Bose–Hubbard model on the honeycomb lattice at filling 1/2

Each site of the infinite honeycomb lattice holds any number of bosons, n = b†b. A site has 3 neighbours.
H = −Σ_⟨ij⟩ K_ij + Σ u_i, with K_ij = b_i†b_j + h.c. and u = 6n(n − 1).
Bound e, the lowest energy per site at mean density ⟨n⟩ = 1/2.

Bounds and percentage ranges are rounded outwards (lower ends down, upper ends up). Gaps and other percentages come from the printed numbers.

Anderson's bound writes H as a sum of overlapping cluster Hamiltonians h, each at least its lowest level. Single bonds need no chemical potential here. Each h conserves N = Σ n, so small N can be diagonalized (levels at or near the minimum are rounded down, to certified floors). For the tail of large N, h is bounded by a sum of one-site floors, since ±K_ij ≤ n_i + n_j.
A bond has h = −K₁₂ + (1/3)(u₁ + u₂). On |1, 1⟩, |2, 0⟩ (symmetrized) it is [0, −2; −2, 4]. For N = 0…2 the lowest levels are 0, −1.0001, −0.828. For whole n the floor is 2n² − 3n ≥ 3n − 4 on each end, so h ≥ 3N − 8, which is at least 1 from N = 3 on. So e ≥ 3/2 × (−1.0001) ≥ −1.501.

For the star of bonds around a site, let h be 0.55u + 0.55n at the centre, plus the mean of 0.45u + 0.57n − 1.5K over its 3 neighbours. For N = 0…4 the lowest levels are 0, −0.515, −0.6195, −0.459, 0.129. For whole n the floor is 3.3n² − 4.25n ≥ 1.5n − 2.45 on the centre and 0.9n² − 1.21n ≥ 1.5n − 1.82 on each of 3 tips, so h ≥ 1.5N − 7.91, which is at least −0.41 from N = 5 on. The stars add up to H with u replaced by u + 1.12n, so e ≥ −0.56 − 0.6195 ≥ −1.180.

Trial states bound e from above. The best Gutzwiller product of one-site states that was found has probabilities P(0), P(1), … ≈ 0.515, 0.471, 0.014, <0.001, … with |⟨b⟩| = 0.61. From its unrounded amplitudes, on-site energy 0.1783 and hopping −1.1211 give e ≤ −0.942. Products of clusters of 2 sites, holding 1/3 of the bonds, give −0.966. Those of 4 sites, holding 1/2 of the bonds, give −0.979.

In the table, a cluster's bonds first have equal weights within a class, each with its share of its ends. Then each u, n and bond gets its own weight. The chemical potential is optimized for every entry. Sectors up to the listed N are certified one by one, on symmetric states, which hold the lowest level by Perron–Frobenius. A double star is a bond and every bond that touches it. A ball of radius 2 has the sites within two steps of one, and their bonds. Gaps from the reweighted bounds to −0.979 are relative to T = 1.14, the size of the hopping energy in the cluster product.
clusters | sites | N ≤ | states in the largest sector | e ≥ (equal) | e ≥ (reweighted) | gap | seconds
bonds | 2 | 24 | 13 | −1.501 | −1.501 | 46% | 0.06
stars | 4 | 6 | 23 | −1.181 | −1.180 | 18% | 0.07
double stars | 6 | 9 | 364 | −1.132 | −1.118 | 12% | 0.2
hexagons | 6 | 9 | 185 | −1.150 | −1.150 | 15% | 0.05
balls of radius 2 | 10 | 14 | 33412 | −1.104 | −1.078 | 8.7% | 5

Once averaged over the lattice's symmetries, a state has the same ⟨n⟩, ⟨u⟩ and ⟨K⟩ throughout each class, and reweighting exploits that. The optimum of the equally weighted balls of radius 2 has these uncertified averages:
part | averages | its best share of the class's u or K
α: 1 site of degree 3 | ⟨n⟩ = 0.48, ⟨u⟩ = 0.128 | 0.31
β: 3 sites of degree 3 | ⟨n⟩ = 0.51, ⟨u⟩ = 0.142 | 0.51
γ: 6 sites of degree 1 | ⟨n⟩ = 0.50, ⟨u⟩ = 0.117 | 0.18
3 bonds α–β | ⟨K⟩ = 0.74 | 0.62
6 bonds β–γ | ⟨K⟩ = 0.86 | 0.38
After reweighting, ⟨u⟩ = 0.137 on sites and ⟨K⟩ = 0.81 on bonds. Leaving the weights of n, of u or of the bonds unoptimized gives −1.083, −1.090 or −1.103. With all weights free, also making equivalent sites agree on every P(n) up to n = 4 adds nothing visible. At the reweighted optimum (−1.078) the 10-site cluster has N = 5, and P(n) ≈ 0.512, 0.477, 0.011, <0.001, … on a site of degree 3, against 0.514, 0.473, 0.013, <0.001, … in the cluster product. Thus −1.078 ≤ e ≤ −0.979, and the Gutzwiller bound is too high by 3.2% to 12% of T.

With the hopping scaled by s, using reweighted double stars:
s | e ≥ | Gutzwiller e ≤ | its largest |⟨b⟩|
1/4 | −0.249 | −0.199 | 0.53
1/2 | −0.521 | −0.423 | 0.56
3/4 | −0.812 | −0.672 | 0.59
5/4 | −1.436 | −1.231 | 0.63
3/2 | −1.763 | −1.535 | 0.64
2 | −2.438 | −2.174 | 0.66
As e is concave in s, the true hopping energy at s = 1 is at least (−2.438 + 0.979)/1 = −1.459 and at most (−0.979 + 0.249)/0.75 < −0.973.